Weighted cluster bounds for the infinite-U Hubbard model on a chain with triangles, four-rings and five sites per cell at n = 9/10

Spin-½ electrons move on an infinite one-dimensional lattice with sites A, B, C, D and E in each cell, and the operators c are projected so that no site is doubly occupied. Each cell's bonds, with the far end's cell offset in brackets, are of four types:
  α: A–C, C–E
  β: A–E
  γ: B–C, B–C(1)
  δ: B–D, D–B(1)
Coordination numbers are 2 for A, D and E, and 4 for B and C.

  H = −Σ_bonds t T_ij,

with T_ij = Σ_σ (c†_iσ c_jσ + h.c.) and n_i = n_i↑ + n_i↓. Here t = 1. There are n = 9/10 electrons per site, or 9/2 per cell, and e is the ground-state energy per site. How well do clusters of 2 to 10 sites bound e from below?

Bounds are rounded outwards (lower ones down, upper ones up), and levels are rounded down unless marked “about”; a tiny safety margin can shift even round values. Unless stated otherwise, gaps and percentages come from the printed numbers.

Single bonds. Sharing each site's terms equally among its bonds writes H − μ Σ n_i, with μ = 3, as a sum of two-site operators h.
  α, 2 per cell (1 = A, 2 = C): h = −T_12 − 1.5 n_1 − 0.75 n_2. With N = 0 to 2 electrons the lowest levels are 0, −1.125 − 0.125√73 ≥ −2.1931 and −2.25.
  β, 1 per cell (1 = A, 2 = E): h = −T_12 − 1.5(n_1 + n_2). The levels are 0, −2.5 and −3.
  γ, 2 per cell (1 = B, 2 = C): h = −T_12 − 0.75(n_1 + n_2). The levels are 0, −1.75 and −1.5.
  δ, 2 per cell (1 = B, 2 = D): h = −T_12 − 0.75 n_1 − 1.5 n_2. The levels are 0, −1.125 − 0.125√73 ≥ −2.1931 and −2.25.
A cell has ⟨Σ n_i⟩ = 4.5, so e ≥ [2 × (−2.25) − 3 + 2 × (−1.75) + 2 × (−2.25) + 3 × 4.5]/5 = −0.4000.

Upper bounds come from trial states. Uncorrelated sites, filled at random, have energy 0. A Fermi sea with one fixed spin direction on each site (a net spin of 0.45 per site) gives e ≤ −0.2702. Matrix-product states of bond dimension 16, 40 and 100 give e ≤ −0.2888, −0.2896 and −0.2898, the last with Sᶻ = 1 per cell. A gap is the distance from a lower bound to −0.2898, relative to the energy 0.2898 gained over the uncorrelated sites.

Anderson's clusters. Averaging a ground state over the lattice's symmetries keeps its energy and gives equivalent terms equal means. The equivalent sites are A ~ E. So if a cluster operator h has the same total coefficient, for each type of term, as one cell of H − μ Σ n_i, then 5e − 4.5μ = ⟨h⟩, which is at least the lowest level λ of h over all sectors of particle number and Sᶻ. Each bound has its own best μ, and a cluster's means refer to a mixture of the lowest states of h with the right density. Several clusters (I, II, …) may share h, and then their λ add. In equal sharing, each of them counts once for every symmetric copy that it has per cell. The table gives the lower bound on e when each total is shared equally, and when the shares are optimized. Sites are named by position, so B1 is site B of cell 1.
row | sites | shape | bonds | largest sector | equal weights | optimized | gap | seconds
(a) | A0 C0 E0; B0 D0 C1 | triangle; path | 2α 1β; 1γ 1δ | 6 | −0.3163 | −0.3120 | 7.7% | <0.1
(b) | A0 B0 C0 E0; B0 D0 B1 C1 | triangle, one dangling site; 4-ring | 2α 1β 1γ; 2γ 2δ | 12 | −0.3460 | −0.3120 | 7.7% | <0.1
(c) | B0 D0 A1 C1 E1 | triangle, two dangling sites | 2α 1β 1γ 1δ | 30 | −0.3120 | −0.3120 | 7.7% | <0.1
(d) | B0 D0 A1 B1 C1 E1 | triangle, 4-ring | 2α 1β 2γ 2δ | 90 | −0.3120 | −0.3120 | 7.7% | <0.1
(e) | B0 C0 D0 A1 B1 C1 E1 | triangle, 4-ring, one dangling site | 2α 1β 3γ 2δ | 210 | −0.3433 | −0.3120 | 7.7% | 0.1
(f) | B0 D0 A1 B1 C1 D1 E1 | triangle, 4-ring, one dangling site | 2α 1β 2γ 3δ | 210 | −0.3185 | −0.3120 | 7.7% | 0.2
(g) | A0 B0 C0 D0 E0 A1 C1 E1 | two triangles, one dangling site | 4α 2β 2γ 1δ | 560 | −0.3120 | −0.3120 | 7.7% | 0.2
(h) | B0 D0 A1 B1 C1 D1 E1 C2 | triangle, 4-ring, two dangling sites | 2α 1β 3γ 3δ | 560 | −0.3495 | −0.3120 | 7.7% | 0.4
(i) | A0 B0 C0 D0 E0 A1 B1 C1 E1 | two triangles, 4-ring | 4α 2β 3γ 2δ | 1680 | −0.3217 | −0.3120 | 7.7% | 0.7
(j) | B0 D0 A1 B1 C1 D1 E1 B2 C2 | triangle, two 4-rings | 2α 1β 4γ 4δ | 1680 | −0.3370 | −0.3069 | 5.9% | 1
(k) | B0 D0 A1 B1 C1 D1 E1 A2 C2 E2 | two triangles, 4-ring, one dangling site | 4α 2β 3γ 3δ | 4200 | −0.3311 | −0.3120 | 7.7% | 2
With equal weights (b), (e), (f), (h), (i), (j) and (k) each lose to some smaller cluster. Optimized, (j) with 9 sites beats every equal-weight row.

Number the sites as listed, from 1. Row (a) has bonds α 12 23, β 13 in I and γ 13, δ 12 in II. Its optimized weights, at μ = 3.12, round to
  h on I = −2(T_12 + T_23)/2 − T_13 − 6.24(n_1 + n_3)/2 − 0.94 n_2.
  h on II = −2 T_13 − 2 T_12 − 3.12 n_1 − 2.18 n_3 − 3.12 n_2.
With 0, 1, 2, … electrons the lowest levels are about 0.00, −4.66, −7.182, −7.180 on I; 0.00, −5.76, −8.419, −8.420 on II. The proved minima give e ≥ [−7.1824 − 8.4201 + 3.12 × 4.5]/5 = −0.3125. A separate certificate, not shown, has less rounded coefficients, and its own minima over all particle numbers give −0.3120.

Row (b) has bonds α 13 34, β 14, γ 23 in I and γ 14 34, δ 12 23 in II. Its optimized weights, at μ = 3.12, round to
  h on I = −2(T_13 + T_34)/2 − T_14 − 1.22 T_23 − 6.24(n_1 + n_4)/2 − 1.12 n_2 − 2.27 n_3.
  h on II = −0.78(T_14 + T_34)/2 − 2(T_12 + T_23)/2 − 2(n_1 + n_3)/2 − 0.85 n_4 − 3.12 n_2.
The levels are about 0.00, −4.98, −8.09, −9.631, −9.630 on I; 0.00, −3.85, −5.31, −5.969, −5.970 on II. The proved minima give e ≥ [−9.6309 − 5.9701 + 3.12 × 4.5]/5 = −0.3122. A separate certificate with less rounded coefficients gives −0.3120.

Row (j) has bonds α 35 57, β 37, γ 15 45 49 89, δ 12 24 46 68. In its certificate, at μ = 2.46, h is the sum over rows of the coefficient times the average of the operators.
operators | equal share | mean at equal shares (uncertified) | optimized coefficient, rounded
T_ij on γ bonds, total −2:
  T_15 | 1/4 | 0.38 | −0.15
  T_45 | 1/4 | 0.57 | −0.62
  T_49 | 1/4 | 0.21 | −0.79
  T_89 | 1/4 | 0.07 | −0.44
T_ij on δ bonds, total −2:
  T_12 | 1/4 | 0.17 | −0.59
  T_24 | 1/4 | 0.26 | −0.76
  T_46 | 1/4 | 0.21 | −0.43
  T_68 | 1/4 | 0.07 | −0.22
n_i on B, total −2.46:
  n_1 | 1/3 | 0.88 | −0.25
  n_4 | 1/3 | 0.74 | −1.89
  n_8 | 1/3 | 0.97 | −0.32
n_i on C, total −2.46:
  n_5 | 1/2 | 0.69 | −1.57
  n_9 | 1/2 | 0.96 | −0.89
n_i on D, total −2.46:
  n_2 | 1/2 | 0.94 | −1.76
  n_6 | 1/2 | 0.96 | −0.7
The terms that leave no choice add −2(T_35 + T_57)/2 − T_37 − 4.92(n_3 + n_7)/2.
The levels are about 0.00, −4.27, −7.25, −9.39, −11.03, −12.00, −12.47, −12.607, −12.604, −12.30. The proved minimum gives e ≥ [−12.6066 + 2.46 × 4.5]/5 ≥ −0.3074. A separate certificate with less rounded coefficients gives −0.3069. Equal weights let ⟨T_45⟩ exceed ⟨T_89⟩ by 0.50, and the optimum brings both to about 0.32.

Reweighting (j) gains 0.0301, or 64% of its gap at equal weights. By the unrounded bounds of separate runs, reweighting only n_i gives 99% of that gain and only T_ij gives 91%.

The gap 0.0171 of (j) splits among the terms of H by the difference of their uncertified means:
term | coefficient per site | mean in the bound | in the best trial state | part of the gap
T_ij on α bonds | −0.4 | 0.19056 | 0.17855 | 0.00480
T_ij on β bonds | −0.2 | 0.10842 | 0.09674 | 0.00234
T_ij on γ bonds | −0.4 | 0.32103 | 0.30445 | 0.00663
T_ij on δ bonds | −0.4 | 0.20142 | 0.19331 | 0.00324
These approximate parts add up to 0.01701.

Result: −0.3069 ≤ e ≤ −0.2898, a gap of 5.9%. The lower bound comes from the separate certificate for row (j). The best mean-field energy found, −0.2702, is too high by 0.0196 to 0.0367.